Three-spin clusters in a Heisenberg magnet on the infinite diamond-decorated square lattice

Site i has spin sᵢ and spin vector Sᵢ (ħ = 1), for which its name also stands. Letters name the sites of a cell, subscripts give the cell's coordinates, and H is the sum of h over all translations. Enclose the ground-state energy per cell, e₀, for
  (a) h = a₀₀·b₀₀ + a₀₀·c₀₀ + a₁₀·b₀₀ + a₁₀·c₀₀ + a₀₀·d₀₀ + a₀₀·f₀₀ + a₀₁·d₀₀ + a₀₁·f₀₀ + 2b₀₀·c₀₀ + 2d₀₀·f₀₀, with all spins 1/2
  (b) h = a₀₀·b₀₀ + a₀₀·c₀₀ + a₁₀·b₀₀ + a₁₀·c₀₀ + a₀₀·d₀₀ + a₀₀·f₀₀ + a₀₁·d₀₀ + a₀₁·f₀₀ + 4b₀₀·c₀₀ + 4d₀₀·f₀₀, with all spins 1/2
  (c) h = −a₀₀·b₀₀ − a₀₀·c₀₀ − a₁₀·b₀₀ − a₁₀·c₀₀ − a₀₀·d₀₀ − a₀₀·f₀₀ − a₀₁·d₀₀ − a₀₁·f₀₀ + 2b₀₀·c₀₀ + 2d₀₀·f₀₀, with all spins 1/2
  (d) h = −a₀₀·b₀₀ − a₀₀·c₀₀ − a₁₀·b₀₀ − a₁₀·c₀₀ − a₀₀·d₀₀ − a₀₀·f₀₀ − a₀₁·d₀₀ − a₀₁·f₀₀ + 3b₀₀·c₀₀ + 3d₀₀·f₀₀, with all spins 1/2

(a) Giving each term its own lowest eigenvalue, e₀ ≥ −9. On the doublets of three spins ½, the swaps 2Sᵢ·Sⱼ + ½ act as reflections in mirrors 60° apart. So a cluster with couplings u, v, w has the levels −(u + v + w)/4 ± R/2, with R² = u² + v² + w² − uv − uw − vw, and a quartet at (u + v + w)/4. Translates of a term count as the same term. Split h into these parts:
  a₀₀·b₀₀ + a₀₀·c₀₀ + b₀₀·c₀₀ has R² = 1 + 1 + 1 − 1 − 1 − 1 = 0, minimum −3/4
  a₀₀·d₀₀ + a₀₀·f₀₀ + d₀₀·f₀₀ has R² = 0, minimum −3/4
  b₀₀·c₀₀ + b₀₀·a₁₀ + c₀₀·a₁₀ has R² = 0, minimum −3/4
  d₀₀·f₀₀ + d₀₀·a₀₁ + f₀₀·a₀₁ has R² = 0, minimum −3/4
The shared terms add up: 1 + 1 = 2 for b₀₀·c₀₀, d₀₀·f₀₀. So e₀ ≥ −3.

For an upper bound, take the state, repeated in every cell, with
  the singlets b₀₀·c₀₀ = d₀₀·f₀₀ = −3/4
  a₀₀ᶻ = 1/2
A bond between separate factors of the state gives ⟨Sᵢᶻ⟩⟨Sⱼᶻ⟩. This gives ⟨h⟩ = 2·(−3/4) + 2·(−3/4) = −3. The bounds meet, so e₀ = −3.

(b) Term by term, e₀ ≥ −12. Split h into these parts:
  2b₀₀·c₀₀ ≥ −3/2
  2d₀₀·f₀₀ ≥ −3/2
  a₀₀·b₀₀ + a₀₀·c₀₀ + b₀₀·c₀₀ has R² = 0, minimum −3/4
  a₀₀·d₀₀ + a₀₀·f₀₀ + d₀₀·f₀₀ has R² = 0, minimum −3/4
  b₀₀·c₀₀ + b₀₀·a₁₀ + c₀₀·a₁₀ has R² = 0, minimum −3/4
  d₀₀·f₀₀ + d₀₀·a₀₁ + f₀₀·a₀₁ has R² = 0, minimum −3/4
Here 2 + 1 + 1 = 4 for b₀₀·c₀₀, d₀₀·f₀₀. So e₀ ≥ −6.

For an upper bound, take the state, repeated in every cell, with
  the singlets b₀₀·c₀₀ = d₀₀·f₀₀ = −3/4
  a₀₀ᶻ = 1/2
This gives ⟨h⟩ = 4·(−3/4) + 4·(−3/4) = −6. The bounds meet, so e₀ = −6.

(c) Term by term, e₀ ≥ −5. Split h into these parts:
  −a₀₀·b₀₀ − a₀₀·c₀₀ + b₀₀·c₀₀ has R² = 1 + 1 + 1 − 1 + 1 + 1 = 4, minimum −3/4
  −a₀₀·d₀₀ − a₀₀·f₀₀ + d₀₀·f₀₀ has R² = 4, minimum −3/4
  b₀₀·c₀₀ − b₀₀·a₁₀ − c₀₀·a₁₀ has R² = 1 + 1 + 1 + 1 + 1 − 1 = 4, minimum −3/4
  d₀₀·f₀₀ − d₀₀·a₀₁ − f₀₀·a₀₁ has R² = 4, minimum −3/4
Here 1 + 1 = 2 for b₀₀·c₀₀, d₀₀·f₀₀. So e₀ ≥ −3.

For an upper bound, take the state, repeated in every cell, with
  the singlets b₀₀·c₀₀ = d₀₀·f₀₀ = −3/4
  a₀₀ᶻ = 1/2
This gives ⟨h⟩ = 2·(−3/4) + 2·(−3/4) = −3. The bounds meet, so e₀ = −3.

(d) Term by term, e₀ ≥ −13/2. Split h into these parts:
  b₀₀·c₀₀ ≥ −3/4
  d₀₀·f₀₀ ≥ −3/4
  −a₀₀·b₀₀ − a₀₀·c₀₀ + b₀₀·c₀₀ has R² = 4, minimum −3/4
  −a₀₀·d₀₀ − a₀₀·f₀₀ + d₀₀·f₀₀ has R² = 4, minimum −3/4
  b₀₀·c₀₀ − b₀₀·a₁₀ − c₀₀·a₁₀ has R² = 4, minimum −3/4
  d₀₀·f₀₀ − d₀₀·a₀₁ − f₀₀·a₀₁ has R² = 4, minimum −3/4
Here 1 + 1 + 1 = 3 for b₀₀·c₀₀, d₀₀·f₀₀. So e₀ ≥ −9/2 = −4.5.

For an upper bound, take the state, repeated in every cell, with
  the singlets b₀₀·c₀₀ = d₀₀·f₀₀ = −3/4
  a₀₀ᶻ = 1/2
This gives ⟨h⟩ = 3·(−3/4) + 3·(−3/4) = −9/2 = −4.5. The bounds meet, so e₀ = −9/2 = −4.5.